Second-order bounds on the dipole moment μ_z of iminoborane

Iminoborane, HBNH, is linear, in the order H–B–N–H′ along z. It has B–H = 1.18 Å, B–N = 1.24 Å and N–H′ = 1.00 Å. Ĥ is the Coulomb Hamiltonian of 8 electrons (6 more are frozen) in 9 orbitals: 4σ² 5σ² 1π⁴ of Hartree–Fock (RHF) in cc-pVDZ, and the 5 virtual combinations closest to the STO-3G space. Its rounded integrals define a finite-basis problem, not the continuum one. Energies are in Eh, with totals counted from E(RHF) = −80.300 Eh. The Fock levels are 4σ −0.730 (57% on N), 5σ −0.606, 1π −0.421 (72% on N), 2π 0.336 (73% on B), 6σ 0.464 (40% on B), 7σ 0.627 (39% on H′) and 8σ 1.262 (53% on B). Percentages are uncertified weights of orbitals on atoms and, below, of vectors in excitations i → a of the RHF determinant (only the largest are listed).

ψ is the lowest of 1436 ¹A₁ states (in C₂v), and A is the dipole moment μ_z, Σqz over all charges q, about the centre of nuclear charge (in D). Operators are projected on these states. Enclose ⟨A⟩ in ψ with a width quadratic in the error of the trial states φ: configuration interaction truncated by excitation rank. A sharp floor under the second level may be used. Bounds are rounded outwards. Widths are taken from the printed bounds; other table entries, intermediate steps and diagnostics use unrounded values.

As exceptions, shares of the width and ratios quoted in the text come from the printed numbers. The bound s on the sine of φ's angle to ψ is rounded up.

The one-electron matrix of A has the rounded eigenvalues −7.74, −2.92, −2.66 (×2), 1.2, 3.38 (×2), 5.32, 9.61, and the frozen electrons add −3.07. Filling the unrounded ones from either end with 4 pairs gives A₋ = −35.1 ≤ A ≤ A₊ = 40.3. The second ¹A₁ level (93% 1π → 2π), rounded down, is β = 0.277. A verified Cholesky factorization of Ĥ − β plus a rank-one term proves that only ψ lies below it (this step needs the whole matrix, and is not timed below). Let E and a be the means in φ, r = (Ĥ − E)φ, σ = ‖r‖ and f = (A − a)φ. By Temple and Eckart, the sine of φ's angle to ψ is at most s = σ/√(σ² + (β − E)²).

For x ⊥ φ, subtracting [Ĥ, |x⟩⟨φ| − |φ⟩⟨x|] from A leaves ⟨A⟩ unchanged since ψ is an eigenstate (the hypervirial theorem). In φ, the mean becomes a′ = a − 2⟨r, x⟩ and the spread ρ = ‖f − Kx‖, where K is Ĥ − E projected off φ. Splitting ψ along and across φ then puts ⟨A⟩ between a′ ∓ 2sρ + s²(A∓ − a′ ∓ 2σ‖x‖), and solving Kx ≈ f removes the term linear in s.

CISDTQ5 has E = −0.0933 and σ = 0.01334, so s = 0.01334/√(0.01334² + 0.3703²) ≈ 0.0360. It has a = 0.435, ‖f‖ = 6.165 and ⟨r, f⟩ = −8.12×10⁻⁵. On f, K has mean 0.73589 and root mean square 0.75583, so the best multiple is x = (0.73589/0.75583²) f = 1.29 f, with ρ = 6.165×√(1 − (0.73589/0.75583)²) ≈ 1.41. With x minimizing ρ among m vectors f, Kf, …:
m | ms | ρ | ‖x‖ | a′ | 2sρ | lower | upper
0 | – | 6.16 | 0 | 0.435 | 0.444 | −0.06 | 0.93
1 | 10 | 1.41 | 7.94 | 0.435 | 0.101 | 0.28 | 0.59
2 | 24 | 0.769 | 8.46 | 0.436 | 0.0553 | 0.33 | 0.55
4 | 43 | 0.338 | 8.72 | 0.435 | 0.0243 | 0.36 | 0.52
8 | 63 | 0.0360 | 8.83 | 0.436 | 0.00259 | 0.38 | 0.50
16 | 96 | 0.000348 | 8.83 | 0.436 | 2.50×10⁻⁵ | 0.389 | 0.488

At m = 8 the bounds are 0.436 − 0.00259 − 0.00130×(35.54 + 0.24) and 0.436 + 0.00259 + 0.00130×(39.86 + 0.24). The two terms in ρ are then 4.3% of the width, against 90% at m = 0. The last x is 52% 1π → 2π, 21% 5σ → 6σ and 9.5% 4σ → 7σ, and its largest contributions to a′ − a are 0.00015 (5σ² 1π⁴ → 2π⁴ 6σ²), 0.00012 (4σ 5σ² 1π³ → 2π³ 6σ 7σ 8σ) and 0.00012 (5σ² 1π⁴ → 2π⁴ 6σ 7σ).

Diagonalization gives 0.4357, from which these errors are counted. Each row uses the first m within 15% of its best width, and the last column divides its width by 0.550, the distance from RHF's −0.114 to the uncertified true 0.436 (A₋ or A₊ marks a bound no better than that):
φ | dimension | σ | s | error of a | of the last a′ | width at m = 0 | m used | lower | upper | relative width
RHF | 1 | 0.399 | 0.822 | −0.55 | 0.10 | 74 | 1 | −34 | 37 | 130
CISD | 78 | 0.137 | 0.354 | 0.10 | −0.014 | 19 | 4 | −5 | 7 | 22
CISDT | 298 | 0.105 | 0.277 | −0.065 | −0.0042 | 13 | 4 | −2.7 | 3.9 | 12
CISDTQ | 751 | 0.0339 | 0.0912 | 0.0037 | −0.00071 | 2.9 | 8 | 0.12 | 0.78 | 1.2
CISDTQ5 | 1163 | 0.0133 | 0.0360 | −0.0010 | −4.1×10⁻⁵ | 0.99 | 8 | 0.38 | 0.50 | 0.22
CISDTQ56 | 1380 | 0.00363 | 0.00981 | 1.6×10⁻⁵ | −4.6×10⁻⁶ | 0.26 | 16 | 0.4322 | 0.4396 | 0.013

From CISD to CISDTQ56, s falls 36-fold, the plain width 73-fold and the corrected one 1600-fold. The RHF value, −0.1138996, is first excluded by CISDTQ, and CISDTQ56 proves that correlation in this space raises ⟨A⟩ by 0.5460 to 0.5535 D. ⟨A⟩ is positive, as CISDTQ is the first to prove, so that the H end is the negative one; RHF has it wrong. Of the uncertified shift, 0.550, changes of occupation (chiefly 4σ −0.018, 5σ −0.022, 1π −0.087, 2π +0.087 and 6σ +0.016) supply 0.193. The other 0.357 is off-diagonal, A_pq times the density matrix, with its largest terms from 1π–2π (4×2.57×0.0343 ≈ 0.35), 6σ–7σ (2×5.68×0.00583 ≈ 0.066) and 5σ–6σ (2×2.35×(−0.0123) ≈ −0.058).

Changing B–H from 1.18 Å, with new orbitals, CISDTQ56 gives:
B–H | RHF | range | s | m | ρ | a′ | lower | upper
1.00 Å | −0.16 | [−34.3, 39.2] | 0.0081 | 16 | 0.00026 | 0.3764 | 0.3741 | 0.3789
1.40 Å | −0.03 | [−36.1, 41.6] | 0.013 | 8 | 0.031 | 0.539 | 0.532 | 0.547
1.60 Å | 0.07 | [−37.1, 42.7] | 0.016 | 8 | 0.033 | 0.651 | 0.640 | 0.662
1.90 Å | 0.23 | [−38.5, 44.2] | 0.021 | 16 | 0.0010 | 0.819 | 0.802 | 0.837

So ⟨A⟩ rises at each step from 1.00 Å to 1.90 Å.